Sharing the kinetic energy among the terms of the potential −2/r^(3/2) + ln r + √r in four dimensions

In the continuum in four dimensions, H = −∇² + V(r) (ħ = 1, mass ½), with V(r) = −2/r^(3/2) + ln r + √r. Bound the lowest level E for ℓ = 0, ℓ = 2 and ℓ = 4 by splitting H into three one-term problems. Errors, in brackets, are relative to the kinetic energy.

Bounds are rounded outwards (lower ones down, upper ones up), and the scaled levels ε are rounded down. Errors come from the printed numbers.

Give each term a share x of T = −∇². The lowest level of a sum is at least the sum of the lowest levels, which by scaling are 16ε/x³ for −2/r^(3/2), [ε − ½ ln(1/x)] for ln r and x^(1/5) ε for √r. Each ε is the level for coefficients of unit size. It depends on λ, where the centrifugal term is (λ² − ¼)/r². Validated node counts bound ε from below. The best shares make ⟨T⟩ equal in the pieces' own ground states. Next, λ²/r² can have its own shares y, so that a piece's kinetic part is proportional to x(−d²/dr² − 1/(4r²)) + yλ²/r², and its own λ is λ√(y/x). The best y make the pieces agree on ⟨1/r²⟩ too. Moments are uncertified, as is a piece's slack, which is its energy in the true state minus its lowest level. Errors are measured from the middle of the true level's interval.

For ℓ = 0, λ = 1, and the true level has 1.18604 < E < 1.18605, ⟨T⟩ ≈ 2.84 and ⟨1/r²⟩ ≈ 1.96. With ε = −0.0178006, 1.38618 and 2.08626, equal shares give −7.690 + 0.837 + 1.675, or E ≥ −5.18 (224%), and ⟨T⟩ ≈ 69.2, 1.50 and 1.00. Shares 0.7379, 0.173 and 0.0891 give −0.7089 + 0.5089 + 1.2863, or E ≥ 1.086 (3.5%), with ⟨T⟩ ≈ 2.88, 2.89 and 2.89, and ⟨1/r²⟩ ≈ 2.15, 1.68 and 1.60. With both kinds of share:
term | x | y | own λ | ε | level | ⟨1/r²⟩ | share of slack
−2/r^(3/2) | 0.51 | 0.8316 | 1.2769 | −0.0057604 | −0.6948 | 1.98 | 48%
ln r | 0.31 | 0.115 | 0.60907 | 1.12935 | 0.5438 | 1.98 | 22%
√r | 0.18 | 0.0534 | 0.54467 | 1.85807 | 1.3186 | 1.98 | 30%
This sums to E ≥ 1.167 (0.67%), so y removes 81% of the error. The radial function exp(−½r/b) has ⟨H⟩ ≈ 0.25/b² − 0.443113/b^(3/2) + 1.25612 + ln b + 1.938621√b. At b = 0.299 that is 2.79639 − 2.71024 + 0.04881 + 1.06006, so E ≤ 1.1951 (0.32%). The radial function exp(−½(r/b)^0.95) has ⟨H⟩ ≈ 0.1967708/b² − 0.372371/b^(3/2) + 1.38333 + ln b + 2.06917√b. At b = 0.264 that is 2.82327 − 2.74517 + 0.05152 + 1.06316, so E ≤ 1.1928 (0.24%).

For ℓ = 2, λ = 3, and the true level has 3.921055 < E < 3.921056, ⟨T⟩ ≈ 1.24 and ⟨1/r²⟩ ≈ 0.112. With ε = −0.0000746152, 2.15784 and 2.81186, equal shares give −0.0322 + 1.6085 + 2.2572, or E ≥ 3.833 (7.1%), and ⟨T⟩ ≈ 0.290, 1.50 and 1.35. Shares 0.231, 0.4 and 0.369 give −0.0969 + 1.6997 + 2.3036, or E ≥ 3.906 (1.2%), with ⟨T⟩ ≈ 1.26, 1.25 and 1.25, and ⟨1/r²⟩ ≈ 0.125, 0.112 and 0.110. With both kinds of share:
term | x | y | own λ | ε | level | ⟨1/r²⟩
−2/r^(3/2) | 0.07 | 0.259 | 5.7706 | −0.00000200296 | −0.093433 | 0.113
ln r | 0.44 | 0.395 | 2.8425 | 2.11451 | 1.704020 | 0.112
√r | 0.49 | 0.346 | 2.5209 | 2.66429 | 2.310046 | 0.113
This sums to E ≥ 3.92063 (0.034%), so y removes 97% of the error. The radial function r² exp(−½(r/b)^1.4) has ⟨H⟩ ≈ 1.298642/b² − 0.382985/b^(3/2) + 1.18066 + ln b + 1.826235√b. At b = 1.02 that is 1.248214 − 0.371776 + 1.200463 + 1.844407, so E ≤ 3.92131 (0.021%).

For ℓ = 4, λ = 5, and the true level has 4.970645 < E < 4.970646, ⟨T⟩ ≈ 1.21 and ⟨1/r²⟩ ≈ 0.0423. With ε = −0.00000449113, 2.58871 and 3.33036, equal shares give −0.002 + 2.039 + 2.673, or E ≥ 4.71 (22%), and ⟨T⟩ ≈ 0.0175, 1.50 and 1.60. Shares 0.115, 0.412 and 0.473 give −0.04725 + 2.14534 + 2.86724, or E ≥ 4.9653 (0.44%), with ⟨T⟩ ≈ 1.23, 1.21 and 1.21, and ⟨1/r²⟩ ≈ 0.0461, 0.0425 and 0.0418. With both kinds of share:
term | x | y | own λ | ε | level | ⟨1/r²⟩
−2/r^(3/2) | 0.03 | 0.125 | 10.206 | −0.0000000761169 | −0.0451063 | 0.0419
ln r | 0.41 | 0.414 | 5.0243 | 2.59296 | 2.1471609 | 0.0423
√r | 0.56 | 0.461 | 4.5366 | 3.22118 | 2.8684851 | 0.0423
This sums to E ≥ 4.97053 (0.0095%), so y removes 98% of the error. The radial function r⁴ exp(−½(r/b)^1.4) has ⟨H⟩ ≈ 1.648868/b² − 0.229776/b^(3/2) + 1.49212 + ln b + 2.1251404√b. At b = 1.17 that is 1.204520 − 0.181562 + 1.649124 + 2.298691, so E ≤ 4.97078 (0.011%).